Two spinless fermions on a ring with a barrier

Two spinless fermions (ħ = m = 1) move in the continuum on a ring of circumference 6, with −3 ≤ x ≤ 3, in the potential v(x) = 0.2χ[−0.25, 0.25], where χ is 1 on its interval and 0 elsewhere. They have the softened dipolar repulsion w(r) = 2/(r² + 0.5625)^(3/2) along the chord r = (6/π)|sin(πΔx/6)|. E is the lowest level without flux. What does a flux Φ of half a quantum do?

Bounds, including those on w and one-particle levels, are rounded outwards (lower ones down, upper ones up). Gaps come from the printed numbers.

The lowest one-particle levels are:
Φ | orbital | free wavenumber | energy to first order in v | certified at least
0 | 1 | 0 | 0 + 0.017 | 0.015
0 | 2, 3 | ±(1/3)π | 0.548 + 0.017 ± 0.016 | 0.549, 0.580
0 | 4, 5 | ±(2/3)π | 2.193 + 0.017 ± 0.014 | 2.196, 2.224
½ | 1, 2 | ±(1/6)π | 0.137 + 0.017 ± 0.016 | 0.137, 0.168
½ | 3, 4 | ±(1/2)π | 1.234 + 0.017 ± 0.015 | 1.235, 1.265
Dropping w gives E ≥ 0.015 + 0.549 = 0.564, and w ≥ w(6/π) ≥ 0.231 raises that to 0.795.

A preliminary trial state gives E ≤ 0.97. Bazley's inequality w ≥ P[P(w + c)⁻¹P]⁻¹P − c holds for any projection P and shift c > 0. If P keeps the orbital products with energy under the cutoff 0.97 + c, all others stay at or above 0.97, and a finite matrix gives the bound. For the orbitals (1,2) alone, ⟨w⟩ ≈ 1.254 − 0.811 ≈ 0.443 would become 1/0.7256 − 1 ≈ 0.378 at c = 1. The cutoff 1.97 keeps (1,2), (1,3) and (2,3), where 1/(w + 1) ≈ [[0.726, 0, 0.006], [0, 0.723, 0], [0.006, 0, 0.611]]. From unrounded entries and orbital energies, H becomes [[0.943, 0, −0.014], [0, 0.980, 0], [−0.014, 0, 1.768]], which gives 0.942. The final trial state's main configurations in the first eight orbitals have these uncertified weights.
orbitals | energy | in that matrix's lowest state | in the final trial state
(1,2) | 0.015 + 0.549 = 0.564 | 0.9997 | 0.9857
(2,5) | 0.549 + 2.224 = 2.773 | left out | 0.0068
(3,4) | 0.580 + 2.196 = 2.776 | left out | 0.0068
(2,3) | 0.549 + 0.580 = 1.129 | 0.0003 | 0.0004
all others | – | under 0.0005 | 0.0003

Rayleigh–Ritz gives upper bounds, and gaps are relative to w's effect, 0.398.
c | cutoff | states | lower | upper | gap | time
1 | 1.97 | 3 | 0.942 | 1.007 | 16% | 20 ms
3 | 3.97 | 9 | 0.9595 | 0.9640 | 1.1% | 20 ms
10 | 10.97 | 27 | 0.96147 | 0.96181 | 0.085% | 20 ms
30 | 30.97 | 83 | 0.9615563 | 0.9615624 | 0.0015% | 30 ms
So 0.9615563 ≤ E ≤ 0.9615624. The trial state has ⟨w⟩ ≈ 0.365 and largest natural occupations 0.993, 0.993, 0.007, 0.007.

The same method encloses the other state.
state | bound without w | main orbitals and weight | lower | upper | minus E
lowest level at Φ = ½ | 0.305 | (1,2), 99% | 0.7061333 | 0.7061398 | [−0.2554291, −0.2554165]
The flux lowers the ground state by between 0.2554165 and 0.2554291.

Other repulsions give:
w | ground state at Φ = 0 | at Φ = ½ | shift
0.2/(r² + 0.5625)^(3/2) | [0.60801, 0.60802] | [0.35003, 0.35004] | [−0.25799, −0.25797]
0.5/(r² + 0.5625)^(3/2) | [0.67138, 0.67139] | [0.41395, 0.41396] | [−0.25744, −0.25742]
1/(r² + 0.5625)^(3/2) | [0.77240, 0.77241] | [0.51576, 0.51577] | [−0.25665, −0.25663]
3/(r² + 0.5625)^(3/2) | [1.13877, 1.13878] | [0.88424, 0.88425] | [−0.25454, −0.25452]